Choosing moments to bound the energy of a 12-site piece of the square lattice in the attractive Hubbard model

The sites, with one orbital each, lie on a square grid:

     1   2
 3   4   5   6
 7   8   9  10
    11  12

The 16 nearest-neighbour bonds are 1–2, 3–4–5–6, 7–8–9–10, 11–12, 1–4, 2–5, 3–7, 4–8, 5–9, 6–10, 8–11 and 9–12. The Hamiltonian is H = −Σ tᵢⱼhᵢⱼ + U Σ nᵢ↑nᵢ↓, where hᵢⱼ = Σσ (c†ᵢσ cⱼσ + h.c.) hops along a bond. The hopping tᵢⱼ is 0.3 on the diagonals 1–3, 1–5, 2–4, 2–6, 3–8, 4–7, 4–9, 5–8, 5–10, 6–9, 7–11, 8–12, 9–11 and 10–12, and 1 on the other bonds, with U = −6.

E₀ is the lowest energy of this finite lattice model with 11 electrons. Which of 10 families of constraints raise a lower bound on it most?

Bounds are rounded outwards (lower ones down, upper ones up). Unless stated otherwise, gaps and percentages come from the printed numbers.

The one-electron levels are −3.705, −1.939 (twice), −0.700, 0.091, 0.105, 0.691 (twice), 1.300, 1.547 (twice) and 2.309, so 11 free electrons leave an open shell, with one in the orbital at 0.105, at a total of −16.28. With the interaction, the best determinant found gives E₀ ≤ −36.244, and a Lanczos vector of spin 1/2 over 731,808 determinants gives E₀ ≤ −37.685. Their difference, 1.441, serves as the correlation energy.

A ground state chosen with total Sᶻ = ½ makes the matrix ⟨A†B⟩ positive semidefinite for A, B in any list of operators, and has ⟨A†(Σnᵢ − 11)⟩ = ⟨A†(Sᶻ − ½)⟩ = 0, so the least ⟨H⟩ under these conditions is a lower bound. The first list has 1, cᵢσ, nᵢ, nᵢ↑nᵢ↓, cᵢ↑cᵢ↓, the spins Sᵢ and their adjoints. Averaging over the eight permutations of the sites that preserve H leaves 141 unknown moments, and the bound is −46.278, which up to rounding is the free value plus U for five pairs. No state has the optimal moments found. They make site 4 empty, single and double with probabilities p₀ = 0.536, p₁ = 0.092 and p₂ = 0.372, for which Cauchy–Schwarz limits √(⟨h₁₄⟩² + ⟨h₃₄⟩² + ⟨h₄₅⟩² + ⟨h₄₈⟩²) to √(8p₁)(√p₀ + √p₂) = 1.15, yet they have √(1.040² + 1.040² + 0.541² + 0.541²) = 1.66.

At site 1 the equations of motion are
  [c₁↑, H] = −c₂↑ − 0.3c₃↑ − c₄↑ − 0.3c₅↑ − 6n₁↓c₁↑,
  [n₁↓c₁↑, H] = −6n₁↓c₁↑ − (n₁↓c₂↑ − S⁻₁c₂↓ + c†₂↓c₁↑c₁↓) − 0.3(n₁↓c₃↑ − S⁻₁c₃↓ + c†₃↓c₁↑c₁↓) − (n₁↓c₄↑ − S⁻₁c₄↓ + c†₄↓c₁↑c₁↓) − 0.3(n₁↓c₅↑ − S⁻₁c₅↓ + c†₅↓c₁↑c₁↓).
They suggest some of these 10 candidates, each taken together with adjoints, spin-rotated images and i ↔ j:
- Hubbard operators: nᵢ↓cᵢ↑ on the 12 sites
- bond hops: c†ᵢσ cⱼσ′ on the 16 nearest-neighbour bonds
- spin-dressed electrons: Sᶻᵢcⱼ↑ + S⁻ᵢcⱼ↓ on the 16 nearest-neighbour bonds
- charge-dressed electrons: nᵢcⱼ↑ on the 16 nearest-neighbour bonds
- pair-dressed holes: c†ⱼ↓cᵢ↑cᵢ↓ on the 16 nearest-neighbour bonds
- spin-3/2 operators: S⁺ᵢcⱼ↓ on the 16 nearest-neighbour bonds
- electron triples: cᵢ↑cᵢ↓cⱼ↑ on the 16 nearest-neighbour bonds
- distant spin dressings: Sᶻᵢcₖ↑ + S⁻ᵢcₖ↓ on the 22 pairs i, k two bonds apart
- distant charge dressings: nᵢcₖ↑ on the 22 pairs i, k two bonds apart
- three-site density matrices: ρ ⪰ 0 on the 32 connected triples

Each round tries every candidate left. The table gives the share of the remaining gap that it closes, and the best is kept. A row ends when its family is kept. We stop after six rounds. Figures for sets whose bounds aren't printed use unrounded values.

candidate | round 1 | round 2 | round 3 | round 4 | round 5 | round 6
Hubbard operators | 74%
bond hops | 39% | 0% | 1% | 1% | 0.2% | 0.1%
spin-dressed electrons | 29% | 6% | 10% | 9% | 8% | 7%
charge-dressed electrons | 0% | 18% | 13% | 18%
pair-dressed holes | 0% | 9% | 18%
spin-3/2 operators | 0% | 0.1% | 3% | 2% | 3% | 2%
electron triples | 0% | 0% | 0% | 0.3% | 0.1% | 0%
distant spin dressings | 1% | 11% | 6% | 7% | 7% | 7%
distant charge dressings | 0% | 15% | 8% | 9% | 10%
three-site density matrices | 53% | 19%

round | added | moments | largest block | seconds for the kept set | E₀ ≥ | gap/correlation energy
1 | Hubbard operators | 199 | 9 | 0.09 | −39.922 | 155%
2 | three-site density matrices | 886 | 9 | 1.2 | −39.494 | 126%
3 | pair-dressed holes | 1084 | 14 | 1.7 | −39.176 | 103%
4 | charge-dressed electrons | 1451 | 22 | 3.2 | −38.915 | 85%
5 | distant charge dressings | 2273 | 33 | 11 | −38.794 | 77%
6 | distant spin dressings | 3491 | 44 | 30 | −38.719 | 72%

The charge-dressed electrons work together with the Hubbard operators: they raise the bound by under 0.001 in round 1, but by 0.401 in round 2. Once the Hubbard operators are in, the gain from three-site density matrices falls from 4.527 to 0.428. Leaving one family out of the final set multiplies its gap by 2.4 (Hubbard operators), 1.08 (three-site density matrices), 1.29 (pair-dressed holes), 1.20 (charge-dressed electrons), 1.11 (distant charge dressings) and 1.07 (distant spin dressings).

Here are some uncertified moments of the optima found, beside the symmetry-averaged trial state's. Spin correlations are left out where the energy needn't fix them yet.

moment | round 1 | round 2 | round 6 | trial state
⟨n₁⟩ | 0.964 | 0.970 | 0.973 | 0.972
⟨n₄⟩ | 0.822 | 0.809 | 0.804 | 0.806
⟨n₁↑n₁↓⟩ | 0.410 | 0.409 | 0.408 | 0.407
⟨n₄↑n₄↓⟩ | 0.304 | 0.287 | 0.286 | 0.279
⟨h₁₂⟩ | 0.907 | 0.802 | 0.816 | 0.868
⟨h₁₄⟩ | 0.765 | 0.737 | 0.693 | 0.601
⟨h₄₅⟩ | 0.614 | 0.679 | 0.627 | 0.613
⟨S₁·S₂⟩ | – | −0.036 | −0.039 | −0.041
⟨S₁·S₄⟩ | – | −0.032 | −0.031 | −0.023
⟨S₄·S₅⟩ | – | −0.022 | −0.027 | −0.022

The mean occupations per one-electron orbital, each rounded on its own, are:

level | round 1 | round 2 | round 6 | trial state
−3.705 | 1.939 | 1.914 | 1.851 | 1.825
−1.939 | 1.805 | 1.804 | 1.751 | 1.685
−0.700 | 1.481 | 1.460 | 1.520 | 1.517
0.091 | 0.984 | 1.196 | 1.117 | 0.802
0.105 | 0.963 | 1.123 | 1.087 | 1.076
0.691 | 0.598 | 0.448 | 0.487 | 0.611
1.300 | 0.365 | 0.183 | 0.294 | 0.428
1.547 | 0.200 | 0.242 | 0.240 | 0.288
2.309 | 0.064 | 0.136 | 0.176 | 0.183

With the multipliers checked in interval arithmetic, the families kept give −38.719 ≤ E₀ ≤ −37.685. For other values of U, here is the bracket with the first list and Hubbard operators, and the share of it that one more family closes.

U | −8 | −2 | 1 | 2 | 4 | 8 | 16
E₀ ≤ | −46.661 | −22.062 | −13.955 | −12.033 | −9.279 | −6.643 | −4.750
E₀ ≥ | −49.065 | −23.037 | −14.380 | −13.012 | −11.103 | −8.898 | −6.930
bond hops | 0% | 0% | 0% | 0% | 0% | 0% | 0%
spin-dressed electrons | 6% | 6% | 28% | 34% | 37% | 41% | 43%
charge-dressed electrons | 20% | 10% | 4% | 5% | 6% | 7% | 8%
pair-dressed holes | 11% | 5% | 2% | 2% | 2% | 1% | 1%
spin-3/2 operators | 0.1% | <0.1% | <0.1% | 0.2% | 0.5% | 1% | 1%
electron triples | 0% | 0% | 0% | 0% | 0% | 0% | 0%
distant spin dressings | 10% | 22% | 44% | 38% | 36% | 38% | 39%
distant charge dressings | 15% | 19% | 18% | 12% | 9% | 7% | 6%
three-site density matrices | 23% | 7% | 2% | 9% | 16% | 23% | 32%